Deep tunnelling of SiD₃ in (difluoromethyl)silane

The SiD₃ group of (difluoromethyl)silane (SMILES FC(F)[SiH3]) turns about its Si–C bond. In cm⁻¹, on 2π-periodic functions,

H = −1.71 d²/dφ² + V, V = 646(1 − cos 3φ)/2 + 3(1 − cos 6φ)/2.

V was fitted to MP2/def2-TZVPP energies along a relaxed scan, and F = 1.71 comes from the reduced moment of inertia; the rounded numbers define H.

The ground state, of energy E₀, has period 2π/3. The lowest level whose state gains a phase exp(2πi/3) over that angle lies higher by δ. Bound δ without subtracting two energies. All claims are about this model, not about experiment.

Bounds on E₀, δ and the integrals M and R are rounded outwards (lower ones down, upper ones up), but the tabulated q± and ψ± to the nearest. Ratios, percentages and bounds on δ come from the printed numbers.

Put θ = 3φ, let ψ be the ground state, and write M = ∫ψ² dθ and R = ∫ψ⁻² dθ over one period. Write the other state as fψ, with f(θ + 2π) = exp(2πi/3)f(θ). Then δ = min 15.39∫ψ²|f′|²/∫ψ²|f|². Over any period f changes by √3|f|, so by Cauchy–Schwarz 3|f|² ≤ R∫ψ²|f′|², and δ ≥ 46.17/(MR). Since 4·3 < 646, V rises all the way from θ = 0 to π, and ψ falls. Now try f = 1 + (exp(2πi/3) − 1)t, with t(θ) = R⁻¹∫₀^θ ψ⁻². It has |f|² = 1 − 3t(1 − t), and ψ²t ≤ θ/R up to π, so ∫ψ²|f|² ≥ M − 3π²/R and δ ≤ 46.17/(MR − 3π²).

A rough E₀ is enough. With c = cos θ, exp(3.14c) has local energy 174.2608 − 274.6754c + 148.7392c² ≥ 47.4, which is Barta's lower bound. The state cos^12(θ/2) has ⟨c⟩ = 12/13 and energy 15.39·12²/92 + 646/26 + 3·25/(13·14) ≈ 24.09 + 24.85 + 0.41. So 47.4 ≤ E₀ ≤ 49.4.

Start at the barrier top with ψ = 1, ψ′ = 0, and follow ψ″ = qψ, q = (V − E₀)/15.39, into the well. By Sturm's comparison a larger q makes ψ larger. On 8 steps of 22.5°, use q₊ = (max V − 47.4)/15.39 or q₋ = (min V − 49.4)/15.39, with values of ψ± at each step's end:

θ | V | q₋ | q₊ | ψ₋ | ψ₊
180° to 157.5° | 646.0 to 621.9 | 37.20 | 38.90 | 5.53 | 5.83
157.5° to 135° | 621.9 to 552.9 | 32.72 | 37.33 | 53.5 | 64.4
135° to 112.5° | 552.9 to 449.2 | 25.98 | 32.85 | 420 | 632
112.5° to 90° | 449.2 to 326.0 | 17.97 | 26.11 | 2440 | 4980
90° to 67.5° | 326.0 to 202.0 | 9.913 | 18.10 | 9760 | 29100
67.5° to 45° | 202.0 to 96.1 | 3.035 | 10.04 | 25500 | 117000
45° to 22.5° | 96.1 to 25.0 | −1.584 | 3.165 | 42000 | 309000
22.5° to 0° | 25.0 to 0.0 | −3.210 | −1.454 | held | 515000

The first entries are cosh(6.099π/8) and cosh(6.237π/8). ψ₋ is held constant from the step on which it would turn down, since the true ψ keeps rising. Integrating exactly, M ≤ 2∫ψ₊² ≤ 1.81×10¹¹ and R ≤ 2∫ψ₋⁻² ≤ 0.3282, which already proves δ ≥ 7.77×10⁻¹⁰ cm⁻¹. The table refines the steps, and its starred rows use 49.283 ≤ E₀ ≤ 49.284, from 13 plane waves and a Schur complement.

steps | M | R | δ | upper/lower | time
8 | [2.60×10⁹, 1.81×10¹¹] | [0.3207, 0.3282] | [7.77×10⁻¹⁰, 5.54×10⁻⁸] | 71 | 1 ms
20 | [1.00×10¹⁰, 5.71×10¹⁰] | [0.3209, 0.3229] | [2.50×10⁻⁹, 1.44×10⁻⁸] | 5.8 | 2 ms
100 | [1.96×10¹⁰, 3.00×10¹⁰] | [0.32114, 0.32191] | [4.78×10⁻⁹, 7.34×10⁻⁹] | 1.54 | 9 ms
500 | [2.24×10¹⁰, 2.64×10¹⁰] | [0.32121, 0.32181] | [5.43×10⁻⁹, 6.42×10⁻⁹] | 1.18 | 30 ms
2500 | [2.30×10¹⁰, 2.57×10¹⁰] | [0.32123, 0.32179] | [5.58×10⁻⁹, 6.25×10⁻⁹] | 1.12 | 200 ms
2500* | [2.318×10¹⁰, 2.350×10¹⁰] | [0.3217448, 0.3217539] | [6.106×10⁻⁹, 6.191×10⁻⁹] | 1.014 | 200 ms
20000* | [2.3320×10¹⁰, 2.3360×10¹⁰] | [0.3217486, 0.3217500] | [6.142×10⁻⁹, 6.154×10⁻⁹] | 1.0020 | 1.4 s

At 2500 steps the rough E₀ accounts for 88% of ln(upper/lower). In the end E₀ is known to 0.001 cm⁻¹ and δ to 1.2×10⁻¹¹, or 0.20% of itself; subtraction would need both levels to 13 digits (uncertified, it gives 6.1480×10⁻⁹). Half a tunnelling period of the SiD₃ group in (difluoromethyl)silane is about 0.0027 s. Mathieu's deep-well formula 92.34·√(2/π)·s^(3/4)·exp(−4√s), with s = 646/15.39 ≈ 41.9753 and the term 3(1 − cos 6φ)/2 ignored, gives 6.76×10⁻⁹, or 1.10 times the lower bound.

Gaps and ratios use the printed bounds unless stated. Intermediate decimals and uncertified values are each rounded from full precision. The final bounds are the row with 20000 steps, and the worked staircase is the first row.